The monomer–dimer gas on the simple cubic lattice with two types of bond

The infinite simple cubic lattice has a site at each integer (r₁,r₂,r₃). Sites that differ by (1,0,0) or (0,1,0) share a bond of type 1, and those that differ by (0,0,1) share a bond of type 2. Dimers cover bonds, no two sharing a site, with activity 2z on type 1 and z on type 2, where z = 2. Bound the pressure p = lim (ln Z)/N per site.

Bounds are rounded outwards (lower ones down, upper ones up), and the gaps between them come from the printed numbers.

By Heilmann–Lieb the matching polynomial's roots are real, with squares x ≤ 4×9 = 36, as a path continues along bonds of total weight at most 9. So p is the mean of g(x) = ½ ln(1 + 2x), whose derivatives alternate in sign. By Godsil, ⟨xᵏ⟩ counts closed walks of length 2k on the tree of self-avoiding paths, each outward step weighted by its activity over z.

From any site, the paths of 1, 2, … steps weigh 10, 82, 674, 5346, 42722, and the closed walks of 2, 4, … steps 10, 10² + 4×2×8 + 2×9 = 182, 10³ + 2×10×82 + 4×2×8² + 2×9² + 674 = 3988, then 95814 and 2432700.
With three rings of 4 bonds per cell, of total weight 24, the mean first departs from that on the tree of all non-reversing paths at k = 4: 96006 − 8×24 = 95814.

For k = 0, 1, …, the moments mₖ = ⟨xᵏ⟩ begin 1, 10, 182, 3988, 95814, 2432700, 64084604, 1733251432. The means of (36 − x)xᵏ begin 26, 178, 2564, 47754, 1016604, 23492596.

A Gauss, Radau or Lobatto rule replaces the spectrum by a few weighted nodes with the same moments up to order K, fixing none, one or both ends of x's range as nodes. The others are the roots of a polynomial that is orthogonal under the weight which vanishes at those ends. The rule integrates a Hermite interpolant of g, whose remainder has one sign, so rules with a node at 0 give lower bounds and the others upper bounds.
K = 1: Lobatto gives (13/18) g(0) + (5/18) g(36), so p ≥ 0.595.
   Gauss gives g(10), so p ≤ 1.523.
K = 2: Radau gives (41/91) g(0) + (50/91) g(91/5), so p ≥ 0.994.
   Radau gives (338/379) g(89/13) + (41/379) g(36) ≈ 1.1983 + 0.2321, so p ≤ 1.431.
K = 3: Lobatto gives 0.37897 g(0) + 0.57221 g(1282/89) + 0.048821 g(36) ≈ 0 + 0.971 + 0.105, so p ≥ 1.076.
   Gauss, from the roots of 41x² − 1084x + 3378, gives 0.6675 g(3.609) + 0.3325 g(22.83) ≈ 0.703 + 0.639, so p ≤ 1.342.
K = 4: Radau, from the roots of 1689x² − 58081x + 383501, gives 0.28706 g(0) + 0.49282 g(8.9131) + 0.22012 g(25.475) ≈ 0 + 0.723 + 0.435, so p ≥ 1.158.
   Radau, from the roots of 8745x² − 196303x + 481529, gives 0.5952 g(2.803) + 0.3816 g(19.64) + 0.02319 g(36) ≈ 0.562 + 0.705 + 0.050, so p ≤ 1.317.
K = 5: Lobatto, from the roots of 481529x² − 14628564x + 81532035, gives 0.2557 g(0) + 0.4648 g(7.353) + 0.2681 g(23.03) + 0.01137 g(36) ≈ 0 + 0.640 + 0.516 + 0.024, so p ≥ 1.180.
   Gauss, from the roots of 15727x³ − 667842x² + 6929359x − 10465622, gives 0.48026 g(1.814) + 0.36537 g(13.52) + 0.15437 g(27.13) ≈ 0.368 + 0.609 + 0.310, so p ≤ 1.287.

Gaps are relative to the last row's midpoint, p ≈ 1.24, and K = 9 is skipped.
K | p ≥ | p ≤ | gap/p
6 | 1.207 | 1.277 | 5.6%
7 | 1.216 | 1.265 | 4.0%
8 | 1.227 | 1.260 | 2.7%
10 | 1.235 | 1.252 | 1.4%
11 | 1.237 | 1.249 | 0.97%
These rules and 11 exact moments took 2 s. The Mayer series begins 10 − 182 + 15952/3 − 191628 ≈ −186483, with growing terms. At K = 8, knowing only x ≤ 72 gives p ≤ 1.263, and having no ceiling p ≤ 1.265, which multiply the gap by 1.1 and 1.2.

The covered share of the sites is ρ = ⟨zx/(1 + zx)⟩. Its derivatives in x alternate too, and the rules without the top node are Padé approximants. These are the first few.
ρ ≤ 10z/(1 + 10z) ≤ 0.9524
ρ ≥ 50z/(5 + 91z) ≥ 0.5347
ρ ≤ (410z + 3378z²)/(41 + 1084z + 3378z²) ≤ 0.9117
ρ ≥ (16890z + 273412z²)/(1689 + 58081z + 383501z²) ≥ 0.6825
ρ ≤ (157270z + 3816106z² + 10465622z³)/(15727 + 667842z + 6929359z² + 10465622z³) ≤ 0.8805
K = 11 gives 0.797 ≤ ρ ≤ 0.834. The Bethe approximation, which ignores rings, gives p ≈ 1.2407, and that is not excluded by the bounds.